Delsarte–Yudin bounds for 32 particles on the sphere S² with the double-Gaussian potential exp(−4r²) − 0.5 exp(−12r²)

N = 32 classical particles lie on the unit sphere in ℝ³, and r is the chord between two. The energy E sums exp(−4r²) − 0.5 exp(−12r²) over all 496 pairs, and E₀ is its minimum. Particles may coincide.

Bounds are rounded outwards (lower ones down, upper ones up). Gaps and the slack on the trial come from the printed bounds, and shares of the slack are rounded so that they add up.

Write exp(−4r²) − 0.5 exp(−12r²) as f(t), with t = x·y = 1 − r²/2. The zonal polynomials of S² are P₁ = t, P₂ = (3t² − 1)/2, P₃ = (5t³ − 3t)/2, P₄ = (35t⁴ − 30t² + 3)/8, P₅ = (63t⁵ − 70t³ + 15t)/8, … By the addition theorem, each structure factor S_k = 1 + (1/16) Σ_pairs P_k(t) is a sum of squares. For h = Σ c_k P_k,
E = 512 c₀ − 16 h(1) + Σ_pairs (f − h) + 16 Σ_(k≥1) c_k S_k,
so E₀ ≥ 512 c₀ − 16 h(1) if h ≤ f and c₁, c₂, … ≥ 0. Numerically f = 0.0521 + 0.134 P₁ + 0.164 P₂ + 0.143 P₃ + 0.0926 P₄ + 0.0405 P₅ + 0.00222 P₆ − 0.0186 P₇ − 0.0256 P₈ − 0.0244 P₉ + … The negative P₇ term rules out h = f.

Linear programs find h, and interval arithmetic proves h ≤ f. The dual optimum (uncertified) gives a particle w partners at each contact point t, and its first negative S_k shows the least degree worth trying next.
degree | t (w) with w ≥ 0.01 | f(t) | lower bound | next S_k ≤ −0.002 (k ≤ 30) | seconds
1 | −0.032 (31) | 0.0003 | 0.1 | S₂ = −14 | 0.06
2 | −1 (7.7), 0.289 (23.3) | 1×10⁻⁷, 0.003 | 1.2 | S₃ = −15 | 0.04
3 | −0.593 (15.4), 0.522 (15.6) | 3×10⁻⁶, 0.022 | 5.43 | S₄ = −10 | 0.07
4 | −1 (3.4), −0.319 (15.7), 0.627 (11.9) | 1×10⁻⁷, 3×10⁻⁵, 0.051 | 9.57 | S₅ = −10 | 0.05
5 | −0.794 (8.1), −0.081 (13.2), 0.662 (9.3), 1 (0.38) | 6×10⁻⁷, 0.0002, 0.067, 0.5 | 13.03 | S₆ = −5.3 | 0.06
7 | −1 (1.3), −0.707 (7.8), −0.077 (11.6), 0.616 (9.5), 1 (0.8) | 1×10⁻⁷, 1×10⁻⁶, 0.0002, 0.046, 0.5 | 13.530 | S₉ = −3.6 | 0.09
9 | −0.941 (2.4), −0.659 (7.1), −0.063 (11.3), 0.619 (9.5), 1 (0.8) | 2×10⁻⁷, 2×10⁻⁶, 0.0002, 0.047, 0.5 | 13.547 | S₁₀ = −3.9 | 0.06
12 | −1 (0.34), …, −0.231 (6.6), 0.028 (6.1), 0.615 (9.4), 1 (0.83) | 1×10⁻⁷, …, 5×10⁻⁵, 0.0004, 0.046, 0.5 | 13.595 | S₁₈ = −0.012 | 0.08
30 | −0.999 (0.33), …, −0.224 (3.8), 0.027 (6.1), 0.615 (9.4), 1 (0.83) | 1×10⁻⁷, …, 6×10⁻⁵, 0.0004, 0.046, 0.5 | 13.595 | – | 0.1

The best of 300 descents puts the particles on 18 sites, to within r = 0.02: 14 sites holding 2 and 4 sites holding 1. Between sites t runs from −0.999 to 0.797. Its S_k start 0.0055, 0.020, 0.0052, 0.027, 0.046, 0.68, 7.6, 2.6, 0.27. Its verified energy gives 13.595 ≤ E₀ ≤ 14.053. Random positions average 25.83, so the correlation energy (the amount that the upper bound saves) is 11.78. Relative to the correlation energy, the gap is 118% at degree 1, 109% at 2, 73% at 3, 38% at 4, 8.7% at 5, 4.4% at 7, 4.3% at 9, 3.9% at 12 and 3.9% at 30.

A short certificate is exactly
h = 0.04199 + 0.1084 P₁ + 0.1311 P₂ + 0.111 P₃ + 0.0694 P₄ + 0.0306 P₅ + 0.0075 P₆,
with h ≤ f proved on 16 subintervals. It has h(1) = 0.49999 against f(1) = 0.5, so E₀ ≥ 13.499. Its slack on the trial is 0.554. From unrounded values, the S_k supply 35.4% of that, including S₂ (7.7%), S₄ (5.4%), S₅ (4.1%) and S₆ (14.8%). The table shares out the rest, assigning the trial's pairs to the nearest local minimum of f − h.
t | P₁, P₂, P₃, P₄, P₅, P₆ | f | h | pairs | share of slack
−1 | −1, 1, −1, 1, −1, 1 | 1×10⁻⁷ | −0.00001 | 31 | 2.1%
−0.706 | −0.706, 0.248, 0.179, −0.407, 0.374, −0.145 | 1×10⁻⁶ | −0.00008 | 91 | 3.9%
−0.078 | −0.078, −0.491, 0.116, 0.352, −0.142, −0.273 | 0.00018 | 0.00009 | 196 | 13.3%
0.616 | 0.616, 0.069, −0.34, −0.418, −0.192, 0.132 | 0.04628 | 0.04624 | 164 | 45.3%
1 | 1, 1, 1, 1, 1, 1 | 0.50000 | 0.49999 | 14 | under 0.1%

The same h gives E₀ ≥ 0.020995N² − 0.249995N for every N.
N | lower | trial's sites × occupancy | upper
30 | 11.395 | 13×2 + 4×1 | 12.034
31 | 12.426 | 12×2 + 7×1 | 13.131
32 | 13.499 | 14×2 + 4×1 | 14.053
33 | 14.613 | 14×2 + 5×1 | 15.290
34 | 15.770 | 15×2 + 4×1 | 16.367

Must particles come close? If all pairs have r ≥ r₀, h ≤ f is only needed there, and degree 30 gives E ≥ 13.704 for r₀ = 0.05, E ≥ 13.985 for r₀ = 0.1 and E ≥ 14.774 for r₀ = 0.2. The last exceeds the upper bound, so every ground state has a pair with r < 0.2.